A lower bound worked in full for H₂SiSH, (3e, 3o)

The model geometry is C1, with these bond lengths in Å: Si–S 2.15; Si–H1 1.50; Si–H2 1.49; S–H3 1.35. Angles: H1–Si–S 112°, H2–Si–S 104°, H3–S–Si 96°. Dihedrals: H1–Si–S–H3 57°, H2–Si–S–H3 176°. H is the Coulomb Hamiltonian of 3 electrons in the 3 natural orbitals of a doublet CASSCF/cc-pVDZ solution, with 15 inner orbitals kept full.

Orbitals (main atomic weights):
1: σ(Si–H2); H2 1s 54%, Si 3p 31%
2: on Si; Si 3p 69%, Si 3s 19%
3: σ*(Si–H2); H2 1s 42%, Si 3p 37%

With E_pq = Σ_σ a†_pσ a_qσ, and leaving out the constant energy of the nuclei and inner orbitals, H = Σ h_pq E_pq + ½ Σ (pq|rs)(E_pq E_rs − δ_qr E_ps). The integrals below, rounded to whole millihartrees (mEh), define this finite model, whose lower bounds say nothing about the continuum. Those not related to them by permutation symmetry are zero.
h₁₁ = −1391, h₂₂ = −913, h₃₃ = −692, h₁₂ = −9, h₁₃ = −56, h₂₃ = −66
(11|11) = 565, (22|22) = 406, (33|33) = 568, (11|22) = 295, (11|33) = 543, (22|33) = 305
(12|12) = 20, (13|13) = 132, (23|23) = 22
(11|12) = 32, (11|13) = 91, (11|23) = 48, (12|13) = 30, (12|22) = −25, (12|23) = −2, (12|33) = 34, (13|22) = −34, (13|23) = 26, (13|33) = 110, (22|23) = −3, (23|33) = 46

Enclose its lowest doublet energy E by a trial state and a certificate short enough to check.

Energy bounds are rounded outwards (lower ones down, upper ones up), and floors on eigenvalues and the certificate's constant are rounded down. Gaps come from the printed energies.

The determinant Φ with occupations |210⟩ has E₀ = 2h₁₁ + h₂₂ + (11|11) + 2(11|22) − (12|12) = −2560. These orthogonal functions have its spin:
E₃₁²Φ/2, with coupling to Φ (13|13) = 132, lies −2h₁₁ + 2h₃₃ − (11|11) + (33|33) − 2(11|22) + 2(22|33) + (12|12) − (23|23) = 1419 above it
E₂₁E₃₁Φ, with coupling to Φ (12|13) = 30, lies −2h₁₁ + h₂₂ + h₃₃ − (11|11) + (22|22) − 2(11|22) + 2(22|33) + (12|12) − (23|23) = 1036 above it
E₃₁E₃₂Φ, with coupling to Φ (13|23) = 26
On Φ and these, H − E₀ has the lower triangle [0; 132, 1419; 30, −23, 1036; 26, −33, 2, 1307]. The coefficients 1, −0.09, −0.03, −0.02 give E ≤ −2560 − 13.8915/1.0094 ≤ −2573.76. Full CI, which is numerically exact, gives E ≤ −2573.821, so the correlation energy E₀ − E is 13.821 mEh.

On 3 electrons, H is a sum over pairs of K = (h + h′)/2 + v, where h and h′ act on the pair's two electrons and v is their repulsion. A doublet has on average 1.5 singlet and 1.5 triplet pairs. Each costs at least K's lowest eigenvalue for its spin (the D condition). The normalized pair 11 has 2×(−1391)/2 + 565 = −826.0, and 12 has (−1391 − 913)/2 + 295 ± 20. Here are K's blocks, as rounded lower triangles, each with a floor on its eigenvalues that was proved by exact elimination.
Singlet 11, 12, 13, 22, 23, 33: [−826.0; 38.9, −837.0; 89.1, 45.0, −366.5; 20.0, −41.7, −2.8, −507.0; 42.4, −64.0, 55.5, −50.9, −475.5; 132.0, 36.8, 116.0, 22.0, 18.4, −124.0] ≥ −896.2
Triplet 12, 13, 23: [−877.0; −15.0, −630.5; 60.0, 3.5, −519.5] ≥ −887.8
So E ≥ −1.5×896.2 − 1.5×887.8 = −2676.0, a gap of 739% of the correlation energy.

Holes give the Q condition. The full shell has the Fock elements F₁₁ = −1391 + 565 + 2×295 − 20 + 2×543 − 132 = 698, F₂₂ = −913 + 406 + 2×295 − 20 + 2×305 − 22 = 651, F₃₃ = −692 + 568 + 2×543 − 132 + 2×305 − 22 = 1418, F₁₂ = 40, F₁₃ = 79 and F₂₃ = 43, and the energy tr(h + F) = −229. Its 3 holes have −F for h and the same repulsion, and form 1.5 singlet and 1.5 triplet pairs.
Singlet 11, 12, 13, 22, 23, 33: [−133.0; 17.0, −359.5; 72.8, 56.5, −383.0; 20.0, −63.6, −2.8, −245.0; 42.4, −75.5, 40.0, −34.6, −707.5; 132.0, 36.8, 99.7, 22.0, 34.6, −850.0] ≥ −894.1
Triplet 12, 13, 23: [−399.5; −3.5, −647.0; 71.5, −12.0, −751.5] ≥ −766.6
So E ≥ −229 − 1.5×894.1 − 1.5×766.6 ≥ −2720.1, a gap of 1058%.

Subtracting squares first does better. Let γ_pq = ⟨E_pq⟩ and Γ_pq,rs = Σ_στ ⟨a†_pσ a†_qτ a_sτ a_rσ⟩ = Γ_qp,sr = Γ_rs,pq in a real state, so that ⟨H⟩ = Σ h_pq γ_pq + ½ Σ (pr|qs) Γ_pq,rs. ‖B‖² is ⟨B†B⟩ summed over any spin components, P†_pq = a†_p↑a†_q↓ + a†_q↑a†_p↓ (one term if p = q), and σ_pq = a†_p σ a_q with Pauli's matrices.
s₁ = ‖P†₁₁ + 0.66P†₁₃ + 0.52P†₁₂ + 0.12P†₃₃‖² = 2.4264 − 1.706γ₁₁ − 0.2704γ₂₂ − 0.45γ₃₃ − 1.04γ₁₂ − 1.4784γ₁₃ − 0.6864γ₂₃ + 0.5Γ₁₁,₁₁ + 0.2704Γ₁₂,₁₂ + 0.2704Γ₁₂,₂₁ + 0.4356Γ₁₃,₁₃ + 0.4356Γ₁₃,₃₁ + 0.0072Γ₃₃,₃₃ + 1.04Γ₁₁,₁₂ + 1.32Γ₁₁,₁₃ + 0.12Γ₁₁,₃₃ + 0.6864Γ₁₂,₁₃ + 0.6864Γ₁₂,₃₁ + 0.1248Γ₁₂,₃₃ + 0.1584Γ₁₃,₃₃
s₂ = ‖P†₁₁ + 0.09P†₃₃ + 0.03P†₂₂ + 0.03P†₂₃‖² = 1.0108 − γ₁₁ − 0.0018γ₂₂ − 0.009γ₃₃ − 0.0072γ₂₃ + 0.5Γ₁₁,₁₁ + 0.00045Γ₂₂,₂₂ + 0.0009Γ₂₃,₂₃ + 0.0009Γ₂₃,₃₂ + 0.00405Γ₃₃,₃₃ + 0.03Γ₁₁,₂₂ + 0.06Γ₁₁,₂₃ + 0.09Γ₁₁,₃₃ + 0.0018Γ₂₂,₂₃ + 0.0027Γ₂₂,₃₃ + 0.0054Γ₂₃,₃₃
s₃ = ‖σ₁₁ − 0.35σ₁₃ + 0.03σ₂₁ + 0.03σ₃₁‖² = 3.0054γ₁₁ + 0.3675γ₃₃ − 2.1γ₁₃ − 3Γ₁₁,₁₁ − 0.0018Γ₁₂,₁₂ − 0.0009Γ₁₂,₂₁ − 0.2468Γ₁₃,₁₃ − 0.1234Γ₁₃,₃₁ − 0.18Γ₁₁,₁₂ + 1.92Γ₁₁,₁₃ + 0.063Γ₁₁,₂₃ + 0.063Γ₁₁,₃₃ − 0.0036Γ₁₂,₁₃ − 0.0018Γ₁₂,₃₁
s₄ = ‖P†₁₃ − 0.55P†₁₁ − 0.21P†₁₂ − 0.06P†₃₃‖² = 2.3943 − 1.3466γ₁₁ − 0.0441γ₂₂ − 1.0036γ₃₃ − 0.231γ₁₂ + 1.22γ₁₃ + 0.42γ₂₃ + 0.15125Γ₁₁,₁₁ + 0.0441Γ₁₂,₁₂ + 0.0441Γ₁₂,₂₁ + Γ₁₃,₁₃ + Γ₁₃,₃₁ + 0.0018Γ₃₃,₃₃ + 0.231Γ₁₁,₁₂ − 1.1Γ₁₁,₁₃ + 0.033Γ₁₁,₃₃ − 0.42Γ₁₂,₁₃ − 0.42Γ₁₂,₃₁ + 0.0252Γ₁₂,₃₃ − 0.12Γ₁₃,₃₃

In ⟨H⟩ − 110.7s₁ − 712.1s₂ − 66.4s₃ − 51.4s₄, these coefficients change:
constant: −2.4264×110.7 − 1.0108×712.1 − 2.3943×51.4 ≥ −1111.47
γ₁₁: −1391 + 1.706×110.7 + 712.1 − 3.0054×66.4 + 1.3466×51.4 ≈ −620.39
γ₂₂: −913 + 0.2704×110.7 + 0.0018×712.1 + 0.0441×51.4 ≈ −879.52
γ₃₃: −692 + 0.45×110.7 + 0.009×712.1 − 0.3675×66.4 + 1.0036×51.4 ≈ −608.59
γ₁₂: −18 + 1.04×110.7 + 0.231×51.4 ≈ 109
γ₁₃: −112 + 1.4784×110.7 + 2.1×66.4 − 1.22×51.4 ≈ 128.39
γ₂₃: −132 + 0.6864×110.7 + 0.0072×712.1 − 0.42×51.4 ≈ −72.48
Γ₁₁,₁₁: 282.5 − 0.5×110.7 − 0.5×712.1 + 3×66.4 − 0.15125×51.4 ≈ 62.53
Γ₁₂,₁₂: 295 − 0.2704×110.7 + 0.0018×66.4 − 0.0441×51.4 ≈ 262.92
Γ₁₂,₂₁: 20 − 0.2704×110.7 + 0.0009×66.4 − 0.0441×51.4 ≈ −12.14
Γ₁₃,₁₃: 543 − 0.4356×110.7 + 0.2468×66.4 − 51.4 ≈ 459.77
Γ₁₃,₃₁: 132 − 0.4356×110.7 + 0.1234×66.4 − 51.4 ≈ 40.57
Γ₂₂,₂₂: 203 − 0.00045×712.1 ≈ 202.68
Γ₂₃,₂₃: 305 − 0.0009×712.1 ≈ 304.36
Γ₂₃,₃₂: 22 − 0.0009×712.1 ≈ 21.36
Γ₃₃,₃₃: 284 − 0.0072×110.7 − 0.00405×712.1 − 0.0018×51.4 ≈ 280.23
Γ₁₁,₁₂: 64 − 1.04×110.7 + 0.18×66.4 − 0.231×51.4 ≈ −51.05
Γ₁₁,₁₃: 182 − 1.32×110.7 − 1.92×66.4 + 1.1×51.4 ≈ −35.07
Γ₁₁,₂₂: 20 − 0.03×712.1 ≈ −1.36
Γ₁₁,₂₃: 60 − 0.06×712.1 − 0.063×66.4 ≈ 13.09
Γ₁₁,₃₃: 132 − 0.12×110.7 − 0.09×712.1 − 0.063×66.4 − 0.033×51.4 ≈ 48.75
Γ₁₂,₁₃: 96 − 0.6864×110.7 + 0.0036×66.4 + 0.42×51.4 ≈ 41.84
Γ₁₂,₃₁: 60 − 0.6864×110.7 + 0.0018×66.4 + 0.42×51.4 ≈ 5.72
Γ₁₂,₃₃: 52 − 0.1248×110.7 − 0.0252×51.4 ≈ 36.89
Γ₁₃,₃₃: 220 − 0.1584×110.7 + 0.12×51.4 ≈ 208.63
Γ₂₂,₂₃: −6 − 0.0018×712.1 ≈ −7.28
Γ₂₂,₃₃: 22 − 0.0027×712.1 ≈ 20.08
Γ₂₃,₃₃: 92 − 0.0054×712.1 ≈ 88.15
Sharing each, unrounded, among its equal moments gives new integrals, and a new K.
Singlet 11, 12, 13, 22, 23, 33: [−495.34; 2.44, −499.17; 20.59, 5.66, −114.15; −1.36, 3.18, −2.83, −474.16; 9.26, −3.90, 87.25, −30.77, −418.34; 48.75, 26.08, 192.92, 20.08, 36.71, −48.14] ≥ −501.15
Triplet 12, 13, 23: [−474.89; −0.06, −195.30; −0.10, 35.25, −461.06] ≥ −474.90
So E ≥ −1111.47 − 1.5×501.15 − 1.5×474.90 ≥ −2575.55, a gap of 13%, and with the short trial state −2575.55 ≤ E ≤ −2573.76.

What each square buys, with the weights optimized afresh each time:
square | E ≥ with those up to it | E ≥ with all but it
s₁ | −2606.8 | −2660.2
s₂ | −2590.7 | −2606.8
s₃ | −2580.3 | −2590.7
s₄ | −2575.5 | −2580.3

A semidefinite program over all squares of aa, a†a† and a†a (DQG) certifies −2573.970 (a gap of 1.1%, in 0.01 s). Adding T1 and T2′, the sums of two squares of cubic operators whose three-electron terms cancel, gives −2573.822 (exact but for rounding).